Ising model on the ABC-stacked kagome lattice: how to share the energy among clusters

The infinite ABC-stacked kagome lattice has sites (3,0,0), (1,1,0), (0,1,1), repeated with periods (2,0,1), (0,2,−1) and (−2,2,1), with metric R² = x² + xy + y² + 4z². Each site has a spin σ = ±1, and H = Σ J σᵢσⱼ, counting each pair once, with couplings labelled by symmetry class.

class | R² | example | pairs per site
1 | 3 | (3,0,0) to (1,1,0) | 2
2 | 5 | (1,1,0) to (0,1,1) | 2
3 | 8 | (−2,1,0) to (0,1,1) | 2

Bound the ground-state energy per site, E₀, for (J₁, J₂, J₃) = (4, 2, 1), (5, −3, −1) and (3, 2, −1).

With spatial averages C = ⟨σᵢσⱼ⟩, the energy per site is E = 2J₁C₁ + 2J₂C₂ + 2J₃C₃. If a cluster's energy ε averages to E over its symmetry images, then E₀ ≥ min ε. Equal shares divide each coefficient by the number of such terms in the cluster. Optimized shares, from a linear program, move weight between terms that are congruent under the lattice's symmetries. Consistent marginals also allow differences of congruent products that are not in H, which average to zero too. Every bound is checked exactly on all states. The clusters need not be nested, and a site's letter also stands for its value.

sites | cluster | terms in C₁, C₂, C₃ | states up to symmetry
4 | a (2,−1,0), b (1,1,0), c (1,−1,1), d (0,1,1) | 2, 2, 2 | 7
6 | a (2,−1,0), b (3,0,0), c (1,1,0), d (1,−1,1), e (−1,0,1), f (0,1,1) | 6, 2, 2 | 24
8 | a (0,−1,−1), b (1,0,−1), c (1,−2,0), d (2,−1,0), e (−2,1,0), f (−1,2,0), g (−1,0,1), k (0,1,1) | 4, 4, 8 | 76
9 | a (1,−2,0), b (−1,−1,0), c (2,−1,0), d (−2,1,0), e (1,1,0), f (−1,2,0), g (1,−1,1), k (−1,0,1), l (0,1,1) | 9, 6, 6 | 104
12 | a (0,−1,−1), b (1,0,−1), c (−1,1,−1), d (1,−2,0), e (−1,−1,0), f (2,−1,0), g (−2,1,0), k (1,1,0), l (−1,2,0), m (1,−1,1), o (−1,0,1), p (0,1,1) | 12, 12, 12 | 414

The 6-site cluster can be checked by hand. The table below lists its states up to symmetry and a flip of all spins, with their sums of the terms in C₁, C₂, C₃, and their energies.
For (4, 2, 1), equal shares for (C₁, C₂, C₃) are (4/3, 2, 1), which gives ε₁ ≥ −26/3. Adding −(1/3)(ab + bc + de + ef) + (2/3)(ac + df), which averages to 0, gives ε₁′ ≥ −6.
For (5, −3, −1), equal shares are (5/3, −3, −1), which gives ε₂ ≥ −34/3. Adding −(1/3)(ab + bc + de + ef) + (2/3)(ac + df), which averages to 0, gives ε₂′ ≥ −26/3.
For (3, 2, −1), equal shares are (1, 2, −1), which gives ε₃ ≥ −8. Adding (1/3)(ab + bc + de + ef) − (2/3)(ac + df), which averages to 0, gives ε₃′ ≥ −20/3.

abcdef | sums of its terms | 3ε₁ | ε₁′ | 3ε₂ | 3ε₂′ | ε₃ | 3ε₃′
++++++ | 6, 2, 2 | 42 | 14 | 6 | 6 | 8 | 24
+++++− | 2, 0, 0 | 8 | 2 | 10 | 8 | 2 | 8
++++−+ | 2, 2, 2 | 26 | 10 | −14 | −10 | 4 | 8
++++−− | 2, 0, 0 | 8 | 2 | 10 | 8 | 2 | 8
+++−+− | 2, −2, −2 | −10 | −2 | 34 | 38 | 0 | −4
+++−−− | 6, −2, −2 | 6 | 2 | 54 | 54 | 4 | 12
++−++− | −2, 2, −2 | −2 | −2 | −22 | −26 | 4 | 16
++−+−+ | −2, 0, 0 | −8 | −2 | −10 | −8 | −2 | −8
++−+−− | −2, 2, −2 | −2 | −2 | −22 | −26 | 4 | 16
++−−++ | −2, −2, 2 | −14 | −6 | 2 | −2 | −8 | −20
++−−+− | −2, 0, 0 | −8 | −2 | −10 | −8 | −2 | −8
++−−−+ | −2, −2, 2 | −14 | −6 | 2 | −2 | −8 | −20
+−++−+ | −2, 2, 2 | 10 | 6 | −34 | −26 | 0 | −8
+−+−+− | −2, −2, −2 | −26 | −6 | 14 | 22 | −4 | −20

For (4, 2, 1), take σ = −1 only at (1,1,0), (−1,0,1), (0,1,1), (3,1,1), (1,0,2), (0,1,4), with periods (4,−2,0), (0,2,2), (2,4,−1) (12-site cell). Its moments (C₁, C₂, C₃) are (−1/3, −1/3, −1/3), so E₀ ≤ −14/3. The table gives a lowest state of each cluster under equal shares, and its lower bounds. Gaps, in brackets, are relative to the ordering energy (a uniformly random configuration’s energy minus this one’s), 14/3. Consistent marginals gain nothing over optimized shares on these clusters. An entry “same” repeats the bound to its left.

sites | lowest state | equal | optimized
4 | +−−+ | −10 (114%) | same
6 | +−+−+− | −26/3 (86%) | −6 (29%)
8 | +−−+−++− | −12 (157%) | −10 (114%)
9 | +−−++−++− | −56/9 (33%) | −14/3
12 | ++−+−−++−++− | −16/3 (14%) | −14/3

So E₀ = −14/3. On 6 sites equal shares pick +−+−+−, which, averaged over the cluster's symmetries, gives ⟨ac⟩ = 1 but ⟨ab⟩ = −1, although these are congruent.

For (5, −3, −1), take σ = −1 only where y ≡ 1 mod 4 (6-site cell). Its moments are (−1/3, 1/3, 1/3), so E₀ ≤ −6. Gaps, in brackets, are relative to the ordering energy, 6. Consistent marginals gain nothing over optimized shares on these clusters.

sites | lowest state | equal | optimized
4 | +−+− | −14 (133%) | same
6 | +−++−+ | −34/3 (89%) | −26/3 (44%)
8 | +−+−+−+− | −16 (167%) | −14 (133%)
9 | +−−++−++− | −70/9 (30%) | −6
12 | ++−+−−++−++− | −20/3 (11%) | −6

So E₀ = −6.

For (3, 2, −1), take σ = +1 only where y ≡ 0 mod 2 (3-site cell). Its moments are (−1/3, −1/3, 1), so E₀ ≤ −16/3. Gaps, in brackets, are relative to the ordering energy, 16/3. Consistent marginals gain nothing over optimized shares on these clusters.

sites | lowest state | equal | optimized
4 | +−−+ | −12 (125%) | same
6 | ++−−++ | −8 (50%) | −20/3 (25%)
8 | +−−++−−+ | −12 (125%) | same
9 | +−++−−−++ | −6 (13%) | −16/3
12 | ++−+−++−+−++ | −16/3 | same

So E₀ = −16/3.

The linear programs for the two largest clusters took 0.05 s on 9 sites and 0.1 s on 12 sites.